Casimir inequalities for a spin-½ Heisenberg branched chain with four sites and three pendant spins per cell

Each cell n ∈ ℤ has spins aₙ, bₙ, cₙ and dₙ of length ½ (ħ = 1), and

H = Σₙ [aₙ·bₙ + bₙ·cₙ + bₙ·dₙ + bₙ·bₙ₊₁].

Bound the ground-state energy per cell, e, in exact rationals by adding angular momenta.

Bounds and percentage ranges are rounded outwards (lower ends down, upper ends up), but a fraction's decimal after ≈ is rounded to the nearest. The gap and percentages come from the printed bounds.

Averaged over n, let x = ⟨aₙ·bₙ + bₙ·cₙ + bₙ·dₙ⟩/3 and y = ⟨bₙ·bₙ₊₁⟩, so that e = 3x + y. A block here is two groups of spins, with one coupling inside each and one between them. The pairs in a group of total length A add up to [A(A + 1) − Σs(s + 1)]/2, and groups of lengths A ≥ B have a scalar product in [−B(A + 1), AB]. A block's lowest level, averaged over its images under the lattice's symmetries, is a linear inequality on the means, and a linear program combines these.

Single bonds give x ≥ −3/4 and y ≥ −3/4, so e ≥ −9/4 − 3/4 = −3.

Blocks of three spins:
- b₁·(a₁ + c₁) ≥ −½×(1 + 1), so x ≥ −1/2 (the last optimum had −3/4).
- b₁·(c₁ + b₂) ≥ −½×(1 + 1), so x + y ≥ −1 (was −3/2).
Then e = 2x + (x + y) ≥ −1 − 1 = −2. An optimal point is x = −1/2, y = −1/2.

Blocks of four spins:
- b₁·(a₁ + c₁ + d₁) ≥ −½×(3/2 + 1), so x ≥ −5/12 (was −1/2).
- b₂·(b₁ + a₂ + b₃) ≥ −½×(3/2 + 1), so x + 2y ≥ −5/4 (was −3/2).
Then e = (5/2)x + (1/2)(x + 2y) ≥ −25/24 − 5/8 = −5/3 ≈ −1.6667. An optimal point is x = −5/12, y = −5/12.

Blocks of five spins:
- b₁·(a₁ + c₁ + d₁ + b₂) ≥ −½×(2 + 1), so 3x + y ≥ −3/2 (was −5/3).
Then e = (3x + y) ≥ −3/2 = −1.5. An optimal point is x = −3/8, y = −3/8. Such blocks of six gain nothing in x and y alone.

All two-group blocks of up to six among nine consecutive spins (ordered a₁, b₁, c₁, d₁, a₂, …), with 10 unknowns, stay at −3/2.

From above, take products of blocks in which two groups at full length are coupled to their least total spin. The projection theorem gives the moments, and a bond between blocks has their product. Periods of 1 and 2 cells were searched.
- Single spins, repeated every two cells: point a₁, c₁, d₁, b₂ up and b₁, a₂, c₂, d₂ down. Then x = −1/4 and y = −1/4, so e ≤ −1.
- Pairs: nothing lower was found.
- Up to five spins, repeated every two cells: couple a₁ + c₁ + d₁ (spin 3/2) with b₁ to total spin 1, pointing up, so that, for example, ⟨a₁·b₁⟩ = −5/12, ⟨aᶻ₁⟩ = 5/12 and ⟨bᶻ₁⟩ = −1/4; likewise a₂ + c₂ + d₂ with b₂, pointing down. Then x = −5/12 and y = −1/16, so e ≤ −21/16 = −1.3125.

Numerically, locally translation-invariant density matrices on 11 spins certify e ≥ −1.423 (0.8 s for the best cluster tried), and a matrix-product state of bond dimension 32 certifies e ≤ −1.404 (2 s). The gap between the rational bounds −3/2 and −21/16 is 0.1875, about 13% of |e| ≈ 1.404. By the numerical bounds, the rational lower bound's own error is 41 to 52% of that gap.

The matrix-product state has x = −0.395 and y = −0.219 (uncertified).

With coupling J on the y bonds, e = 3x + Jy. Other blocks then matter too:
- b₂·(b₁ + a₂ + c₂ + d₂ + b₃) ≥ −½×(5/2 + 1), so 3x + 2y ≥ −7/4.

J | optimal x, y | e ≥
0 to 2 | −5/12, −1/4 | −5/4 − (1/4)J
2 to 4 | −1/4, −1/2 | −3/4 − (1/2)J